The lowest band of an electron near a hard edge in a reversing magnetic field

H = −∂²/∂x² + (−i∂/∂y − A(x))² + V(x) acts in the continuum half-plane, with ψ = 0 at x = 0. The field B = A′ is −1 for 0 < x < 1, −0.5 for 1 < x < 3 and 1 for x > 3, and A(0) = 0. V is −0.5 for 1 < x < 3, and otherwise 0. Enclose E, the bottom of the spectrum.

Bounds are rounded outwards (lower ones down, upper ones up), and the least values of G and the parabolas' minima are rounded down. Gaps come from the printed numbers.

Here A = −x, −½x − 0.5 and x − 5 in turn. For ψ = e^(iky)f(x), the potential for f is (A − k)² + V, with lowest level E(k). The commutator of the two velocities gives H ≥ B + V ≥ −1. Keeping some kinetic energy, H ≥ −0.99∂²/∂x² + 0.1B + V, a potential with steps −0.1, −0.55 and 0.1 whose spectrum starts above −0.044.

From above, take f = 5x − x² on 0 < x < 5, and 0 elsewhere.
x | ∫f² | ∫f′² | ∫Af² | ∫A²f²
0 to 1 | 181/30 | 49/3 | −53/12 | 73/21
1 to 3 | 976/15 | 14/3 | −506/5 | 5676/35
3 to 5 | 496/15 | 62/3 | −140/3 | 1504/21
The best k is ⟨A⟩ ≈ −1.4619, with energy 0.4000 + 2.2778 − 2.1372 − 0.3123 (the last from V), so E ≤ 0.229.

At k = −1.5, for any continuous F, expanding ∫(f′ + Ff)² ≥ 0 bounds E(k) by the least of G = F′ − F² + (A + 1.5)² + V.
x | F | G | least
0 to 0.25 | −2 + 1.8x | 0.05 + 4.2x − 2.24x² | 0.050
0.25 to 0.5 | −1.77 + 0.88x | −0.0029 + 0.1152x + 0.2256x² | 0.040
0.5 to 0.75 | −1.75 + 0.84x | 0.0275 − 0.06x + 0.2944x² | 0.071
0.75 to 1 | −1.69 + 0.76x | 0.1539 − 0.4312x + 0.4224x² | 0.068
1 to 1.25 | −2.09 + 1.16x | −2.7081 + 3.8488x − 1.0956x² | 0.045
1.25 to 1.5 | −1.69 + 0.84x | −1.5161 + 1.8392x − 0.4556x² | 0.071
1.5 to 1.75 | −1.45 + 0.68x | −0.9225 + 0.972x − 0.2124x² | 0.057
1.75 to 2 | −1.31 + 0.6x | −0.6161 + 0.572x − 0.11x² | 0.048
2 to 2.25 | −1.23 + 0.56x | −0.4529 + 0.3776x − 0.0636x² | 0.047
2.25 to 2.5 | −1.23 + 0.56x | −0.4529 + 0.3776x − 0.0636x² | 0.074
2.5 to 2.75 | −1.13 + 0.52x | −0.2569 + 0.1752x − 0.0204x² | 0.053
2.75 to 3 | −1.13 + 0.52x | −0.2569 + 0.1752x − 0.0204x² | 0.070
3 to 3.25 | −0.29 + 0.24x | 12.4059 − 6.8608x + 0.9424x² | 0.062
3.25 to 3.5 | −0.81 + 0.4x | 11.9939 − 6.352x + 0.84x² | 0.051
3.5 to 3.75 | −1.23 + 0.52x | 11.2571 − 5.7208x + 0.7296x² | 0.064
3.75 to 4 | −1.23 + 0.52x | 11.2571 − 5.7208x + 0.7296x² | 0.042
above 4 | −2.35 + 0.8x | 7.5275 − 3.24x + 0.36x² | 0.237
So E(−1.5) ≥ 0.040, against an uncertified estimate of 0.143.

Outside −4.5 ≤ k ≤ 2.5, |A − k| ≥ 2.5 for 0 ≤ x ≤ 3. Any zero of A − k then has 2.5 magnetic lengths of uniform field on each side. Cut out with Neumann ends, that oscillator starts above 0.98|B|, and the potential is higher everywhere else, so E(k) ≥ 0.98. In between, E(k) − k² is a minimum of functions linear in k, so it's concave and lies above its chords. Fine step potentials bound E(k) at each node:
k | E(k) ≥ | parabola below E back to the last node (rounded) | its minimum
−4.5 | 8.354 | – | –
−1.7 | 0.179 | k² + 3.2804k + 2.8656 | 0.179 at −1.7
−1.5 | 0.143 | k² + 3.0200k + 2.4230 | 0.142 at −1.51
−1.4 | 0.150 | k² + 2.9700k + 2.3480 | 0.142 at −1.49
−1 | 0.338 | k² + 2.8700k + 2.2080 | 0.150 at −1.4
0 | 0.990 | k² + 1.6520k + 0.9900 | 0.307 at −0.83
1.2 | 0.999 | k² − 1.1925k + 0.9900 | 0.634 at 0.60
2.5 | 0.999 | k² − 3.7000k + 3.9990 | 0.576 at 1.85
The weakest stretch, −1.5 to −1.4, gives E ≥ 0.142.

Finite elements at k = −1.492 give E ≤ 0.143207. Adding nodes where the bound is weakest, with each E(k) bounded to five places:
nodes | weakest k | lower | gap/max abs(B) | seconds
2 | −0.47 | −7.9 | 8.0 | 0.5
4 | 1.25 | −0.57 | 0.71 | 0.8
7 | −1.45 | 0.1402 | 0.0030 | 1
9 | −1.51 | 0.143152 | 5.5e-5 | 2
With 9 nodes, the parabolas stay above the unrounded upper bound outside [−1.7, −1.48], so any minimizing k lies there.

At k = −1.492, ⟨x⟩ ≈ 2.40, ⟨(A − k)²⟩ ≈ 0.125 and E″ ≈ 1.7, and the regions hold 0.04196, 0.71688 and 0.24116 of the state (uncertified). The band dips at least 0.856 below the bulk Landau level 1.